Exactly solvable pieces for the SU(3) Heisenberg model on the columnar dimer square lattice, J = (1/2, 1, 2/3)

SU(3) spins, each with three colours, sit on the infinite columnar dimer square lattice. Its 2D cell has two sites (A1, A2), and A2(−1,0) is A2 shifted by (−1,0) cells. Each cell's four bonds form three symmetry classes:
class 1, J₁ = 1/2: A1–A2 (making dimers)
class 2, J₂ = 1: A1–A2(−1,0) (making dimers)
class 3, J₃ = 2/3: A1–A1(0,1), A2–A2(0,1) (making chains)
H = Σ J Pᵢⱼ counts each bond once, and Pᵢⱼ swaps two sites' colours. Bound the ground-state energy per site, e.

Decimal bounds are rounded outwards (lower ones down, upper ones up). Gaps and percentages come from the printed numbers.

Let pₖ be the mean of ⟨P⟩ over class k. The classes have 1/2, 1/2 and 1 bonds per site, so e = (1/4)p₁ + (1/2)p₂ + (2/3)p₃. An operator inequality on a small piece, averaged over its symmetry copies, constrains p₁, p₂ and p₃ in any state. Minimizing e under such constraints gives a lower bound. A piece's sites are numbered as listed. The sum C of all swaps within a set equals Σ (column − row) over the boxes of its Young diagram, which has at most three rows, and subsets' diagrams combine by the Littlewood–Richardson rule. Diagrams are given by row lengths, in the order of the C terms.

Single bonds allow −1 ≤ p₁, p₂, p₃ ≤ 1, so e ≥ −17/12, with the optimum p = (−1, −1, −1).

Stars.
(a) On the three-arm star {A1, A1(0,1), A1(0,−1), A2(−1,0)}, P₁₂+P₁₃+P₁₄ = C(1…4) − C(2…4) has minimum −2, at [2,1,1] [2,1] (C = −2, 0), and next −1, at [3,1] [3] (C = 2, 3). Its bonds 1–4 (class 2) and 1–2, 1–3 (class 3) give p₂ + 2p₃ ≥ −2, which the last optimum's −3 violates.
(b) On the four-arm star {A1, A2, A1(0,1), A1(0,−1), A2(−1,0)}, P₁₂+P₁₃+P₁₄+P₁₅ = C(1…5) − C(2…5) has minimum −2, at [2,2,1] [2,2] (C = −2, 0) and [3,1,1] [3,1] (C = 0, 2), and next −1, at [4,1] [4] (C = 5, 6). Its bonds 1–2 (class 1), 1–5 (class 2) and 1–3, 1–4 (class 3) give p₁ + p₂ + 2p₃ ≥ −2, which the last optimum's −4 violates.
By p₂ ≥ −1, (a) and (b), e = (1/6)p₂ + (1/12)(p₂ + 2p₃) + (1/4)(p₁ + p₂ + 2p₃) ≥ −1/6 − 1/6 − 1/2 = −5/6, now at p = (0, −1, −1/2).

Complete multipartite pieces.
(c) On the square {A1, A2(−1,1), A1(0,1), A2(−1,0)} (opposite corners first), P₁₃+P₁₄+P₂₃+P₂₄ = C(1…4) − C(3,4) − C(1,2) has minimum −2, at [2,1,1] [2] [1,1] (C = −2, 1, −1) and [2,2] [2] [2] (C = 0, 1, 1), up to swapping like groups of sites, and next 0, for example at [2,1,1] [1,1] [1,1] (C = −2, −1, −1). Its bonds 1–4, 2–3 (class 2) and 1–3, 2–4 (class 3) give 2p₂ + 2p₃ ≥ −2, which the last optimum's −3 violates.
By p₂ ≥ −1, (b) and (c), e = (1/12)p₂ + (1/4)(p₁ + p₂ + 2p₃) + (1/12)(2p₂ + 2p₃) ≥ −1/12 − 1/2 − 1/6 = −3/4, now at p = (−1, −1, 0).

Trial states give upper bounds.
A group of n sites, antisymmetrized in n colours, has P = −1 inside. Between groups of n and m sites with s colours in common, ⟨P⟩ = s/(nm).
Colour {A1, A2(−1,0)} with 1,2 and {A2, A1(1,0)} with 1,3, and repeat by (1,1) and (0,2). Then p₁ = 1/4, p₂ = −1 and p₃ = 1/4, so e ≤ −13/48 < −0.2708.
Random colours have e = 17/36, and the trial state gains 107/144 on that.

Each row keeps the pieces above it, except in the last column. Gaps run from the exact fractions above to the −13/48 of the trial state, relative to that gain.
pieces added | inequalities kept for these pieces (the strongest for each left side) | e ≥ | gap | e ≥ from these and single bonds
single bonds | 6 | −1.4167 | 154% | −1.4167
stars | 8 | −0.8334 | 76% | −0.8334
complete multipartite pieces | 2 | −0.7500 | 64% | −0.7500
The last column also rests on:
  2p₁ + 2p₃ ≥ −2, from equal weights on the square {A1, A2(0,1), A2, A1(0,1)} (opposite corners first)
  for complete multipartite pieces, e = (1/12)p₂ + (1/8)(2p₁ + 2p₃) + (5/24)(2p₂ + 2p₃) ≥ −1/12 − 1/4 − 5/12 = −3/4
Of the inequalities kept in all rows together, six aren't printed above, as no bound in the table needs them.

So −0.7500 ≤ e ≤ −0.2708. The trial state leaves slack 0 in p₂ ≥ −1, 7/4 in (b) and 1/2 in (c). Multiplied by 1/12, 1/4 and 1/12, that is 0%, 91% and 9% of the gap of 23/48. With e ≤ −13/48, single bonds and the lettered inequalities force p₃ ≤ 0.719.

Varying J₃ alone needs no new inequality. The bound is then a broken line:
J₃ | optimal p | e ≥
0 to 3/4 | (−1, −1, 0) | −3/4
3/4 to 2 | (0, 0, −1) | −J₃